Critical couplings of the well e^(−r)/r^(3/2), from Birman–Schwinger traces

In the continuum in three dimensions, H = −∇² − g v(r) (ħ = 1, mass ½), with v(r) = e^(−r)/r^(3/2). Bound states with ℓ = 0 appear at couplings g₁ < g₂ < …. Bound the first two from the sums Tₙ = Σⱼ gⱼ⁻ⁿ, then repeat for ℓ = 1 and for ℓ = 2.

Bounds are rounded outwards (lower ones down, upper ones up). Percentages come from the printed numbers.

At zero energy the radial function is f, with f″ + 2f′/r = −g v f and f(0) = 1. It decays when the Jost function D(g) = f(∞) vanishes. Expanding f = Σ(−g)ⁿfₙ gives f₀ = 1 and fₙ₊₁(r) = ∫₀^r s v(s) [1 − s/r] fₙ(s) ds, and these nested integrals were enclosed with piecewise Taylor polynomials in 0.3 s. With D = Σ(−g)ⁿdₙ:

d₁ = ∫ r v dr = √π ≈ 1.772454
d₂ ≈ 1.141593, d₃ ≈ 0.3846433, d₄ ≈ 0.07994511, d₅ ≈ 0.01128606, d₆ ≈ 0.001153418

Decimals are shown rounded, and later steps use unrounded values. D is the determinant Π(1 − g/gⱼ) of a positive kernel, so T₁ = d₁, T₂ = d₁T₁ − 2d₂, and so on by Newton's identities:

T₂ ≈ 3.14159265 − 2.28318531 ≈ 0.8584073
T₃ ≈ 1.5214874 − 2.0234203 + 1.1539298 ≈ 0.6519969
T₄ ≈ 1.15563449 − 0.97995152 + 0.68176246 − 0.31978045 ≈ 0.5376650
T₅ ≈ 0.4535833, T₆ ≈ 0.3854054

Positivity means Tₙ^(−1/n) < g₁ < Tₙ₋₁/Tₙ. By Bonferroni's inequalities, the first zero of D cut off at order n is a lower bound for odd n and an upper one for even n. A validated node count gives 1.172609 < g₁ < 1.172610, and brackets give each printed bound's relative error, from the middle of that interval.

n | Tₙ^(−1/n) | Tₙ₋₁/Tₙ | zero at order n
1 | 0.56 (52%) | none | 0.56 (52%)
2 | 1.079 (8.0%) | 2.07 (77%) | none
3 | 1.153 (1.7%) | 1.32 (13%) | 0.97 (17%)
4 | 1.1678 (0.41%) | 1.213 (3.4%) | none
5 | 1.1713 (0.11%) | 1.186 (1.1%) | 1.1626 (0.85%)
6 | 1.17223 (0.032%) | 1.1769 (0.37%) | 1.17360 (0.084%)

Four traces also define a 2×2 Ritz problem, (T₁ − gT₂)(T₃ − gT₄) = (T₂ − gT₃)², or g² − 10.79460g + 11.49348 = 0. Its roots G₁ ≈ 1.19761 and G₂ ≈ 9.5970 give g₁ ≤ 1.198, 1.6 times closer than T₃/T₄, and g₂ ≤ 9.60. Taking G₂⁻⁴ ≈ 0.000118 out of T₄ raises that trace's bound from 1.167809 to g₁ ≥ 1.167873, which removes 1.3% of its error. Taking G₁⁻² ≈ 0.69722 out of T₂ gives g₂ ≥ 2.49, which is 25% below the node count's g₂ ≈ 3.3321.

For ℓ = 1, the kernel is [1 − (s/r)³]/3:
d₁ = ∫ r v dr/3 = √π/3 ≈ 0.5908180
d₂ ≈ 0.1564733, d₃ ≈ 0.02499670, d₄ ≈ 0.002731509
T₂ ≈ 0.34906585 − 0.31294652 ≈ 0.03611933
T₃ ≈ 0.021339951 − 0.092447209 + 0.074990092 ≈ 0.003882834
T₄ ≈ 0.002294048 − 0.005651710 + 0.01476850 − 0.01092604 ≈ 0.0004847980
Then g² − 60.05390g + 406.4786 = 0, so 6.73 ≤ g₁ ≤ 7.78 and, from T₄, 8.2 ≤ g₂ ≤ 52.3.

For ℓ = 2, the kernel is [1 − (s/r)⁵]/5:
d₁ = ∫ r v dr/5 = √π/5 ≈ 0.3544908
d₂ ≈ 0.05887006, d₃ ≈ 0.006125776, d₄ ≈ 0.0004506382
T₂ ≈ 0.125663706 − 0.117740111 ≈ 0.007923595
T₃ ≈ 0.002808841451 − 0.020868891262 + 0.018377327357 ≈ 0.0003172775
T₄ ≈ 0.00011247196 − 0.00046646250 + 0.00217153098 − 0.00180255261 ≈ 0.00001498783
Then g² − 154.7091g + 2746.370 = 0, so 16.0 ≤ g₁ ≤ 20.5 and, from T₄, 18.1 ≤ g₂ ≤ 135.

In these two cases node counts give g₁ ≈ 7.0187 and 17.518, and g₂ ≈ 11.547 and 24.391, so g₂/g₁ goes from 2.84 to 1.65 and 1.39. Bargmann's 1/T₁ now falls short of g₁ by 76% and 84%, and T₂^(−1/2) by 25% and 36%. Since 9.60 < 16.0, the second ℓ = 0 level binds before the first ℓ = 2 level.